Exactly solvable pieces for the spin-1/2 Heisenberg model on a 1/3-depleted simple cubic lattice, J = (1, −1/4, 2/3)

Spins 1/2 sit on an infinite simple cubic lattice with 1/3 of its sites removed. Its 3D cell has four sites (A, B1, B2, C), and B1(−1,0,0) is B1 shifted by (−1,0,0) cells. Each cell's seven bonds form three symmetry classes:
class 1, J₁ = 1: A–B1, A–B1(−1,0,0), A–B2, A–B2(−1,0,0) (making one-dimensional strands)
class 2, J₂ = −1/4: B1–B2(0,−1,0) (making dimers)
class 3, J₃ = 2/3: B1–C, B2–C(0,0,1) (making three-site paths)
H = Σ J Sᵢ·Sⱼ counts each bond once, with ħ = 1. Bound the ground-state energy per site, e.

Decimal bounds are rounded outwards (lower ones down, upper ones up). Gaps and percentages come from the printed numbers.

Let cₖ be the mean of ⟨S·S⟩ over class k. The classes have 1, 1/4 and 1/2 bonds per site, so e = c₁ − (1/16)c₂ + (1/3)c₃. An operator inequality on a small piece, averaged over its symmetry copies, constrains c₁, c₂ and c₃ in any state. Minimizing e under such constraints gives a lower bound. A piece's sites are numbered as listed, and a sum of spins shares its letter with its quantum number.

Single bonds allow −3/4 ≤ c₁, c₂, c₃ ≤ 1/4, so e ≥ −65/64, with the optimum c = (−3/4, 1/4, −3/4).

Stars.
(a) On the three-arm star {B1, A, C, A(1,0,0)}, K = S₂+S₃+S₄ and T = S₁+K give S₁·K = (1/2)T(T+1) − (1/2)K(K+1) − 3/8, with minimum −5/4 at (K, T) = (3/2, 1) (next −3/4 at (1/2, 0), then 1/4 at (1/2, 1)). Its bonds 1–2, 1–4 (class 1) and 1–3 (class 3) give 2c₁ + c₃ ≥ −5/4, which the last optimum's −9/4 violates.
(b) On the four-arm star {A, B1, B2, B1(−1,0,0), B2(−1,0,0)}, K = S₂+S₃+S₄+S₅ and T = S₁+K give S₁·K = (1/2)T(T+1) − (1/2)K(K+1) − 3/8, with minimum −3/2 at (K, T) = (2, 3/2) (next −1 at (1, 1/2), then 0 at (0, 1/2)). Its four bonds of class 1 give 4c₁ ≥ −3/2, which the last optimum's −3 violates.
By c₂ ≤ 1/4, (a) and (b), e = (1/16)(−c₂) + (1/3)(2c₁ + c₃) + (1/12)(4c₁) ≥ −1/64 − 5/12 − 1/8 = −107/192, now at c = (−3/8, 1/4, −1/2).

Complete multipartite pieces.
(c) On the square {A, A(1,0,0), B1, B2} (opposite corners first), K = S₁+S₂, L = S₃+S₄ and T = K+L give K·L = (1/2)T(T+1) − (1/2)L(L+1) − (1/2)K(K+1), with minimum −2 at (K, L, T) = (1, 1, 0) (next −1 at (1, 1, 1)). Its four bonds of class 1 give 4c₁ ≥ −2, which the last optimum's −3/2 satisfies.
They gain nothing, as c = (−3/8, 1/4, −1/2) still satisfies the one inequality kept for these pieces.

Trial states give upper bounds.
Put B1 and B2 down and A and C up in every cell. Then 4 of 4, 0 of 1 and 2 of 2 bonds are antiparallel, so c = (−1/4, 1/4, −1/4) and e ≤ −67/192 < −0.3489.
On each antiparallel bond, with i up and j down, now apply exp(−2iθ SˣᵢSʸⱼ), and write s = sin θ, u = cos θ. These gates commute, and a partner of spin S shortens a site's mean spin by u^(2S). Summing 2S over a site's partners gives m = 4 (A), 3 (B1, B2) and 2 (C). With g = uᵐ⁻¹, a gated bond's ⟨S·S⟩ is multiplied by gᵢgⱼ + s(gᵢ + gⱼ), and any other's by u^(2S) for each partner that its ends don't share:
  c₁ = −(1/4)u⁵ − (1/4)su² − (1/4)su³
  c₂ = (1/4)u⁶
  c₃ = −(1/4)u³ − (1/4)su − (1/4)su²
At s = 0.32, c ≈ (−0.3307, 0.1808, −0.3602) and e ≤ −0.4620.
Or isolate the square {A, A(1,0,0), B1, B2} and the bonds {B2(0,0,1), C(0,0,2)} and {B1(0,0,1), C(0,0,1)}, repeated by (1,1,0), (1,0,−1) and (1,−1,0). Rotation-averaged ground states make all other bonds vanish. On {A, A(1,0,0), B1, B2}, the levels are those of (c). So e ≤ (−2 − 2 × 1/2)/8 = −3/8 = −0.375.

Each row keeps the pieces above it, except in the last column. Gaps run from the exact fractions above to the −0.4620 of the gated state, relative to its magnitude.
pieces added | inequalities kept for these pieces (the strongest for each left side) | e ≥ | gap | e ≥ from these and single bonds
single bonds | 6 | −1.0157 | 120% | −1.0157
stars | 9 | −0.5573 | 21% | −0.5573
complete multipartite pieces | 1 | −0.5573 | 21% | −0.7657
The last column also rests on:
  for complete multipartite pieces, e = (1/16)(−c₂) + (1/3)c₃ + (1/4)(4c₁) ≥ −1/64 − 1/4 − 1/2 = −49/64
Of the inequalities kept in all rows together, seven aren't printed above, as no bound in the table needs them.

So −0.5573 ≤ e ≤ −0.4620. The gated state leaves slack 0.0692 in c₂ ≤ 1/4, 0.2284 in (a) and 0.1772 in (b). Multiplied by 1/16, 1/3 and 1/12, that is 5%, 80% and 15% of the gap of 0.0953. With e ≤ −0.4620, the inequalities above force −0.375 ≤ c₁ ≤ −0.196; c₃ ≤ −0.214.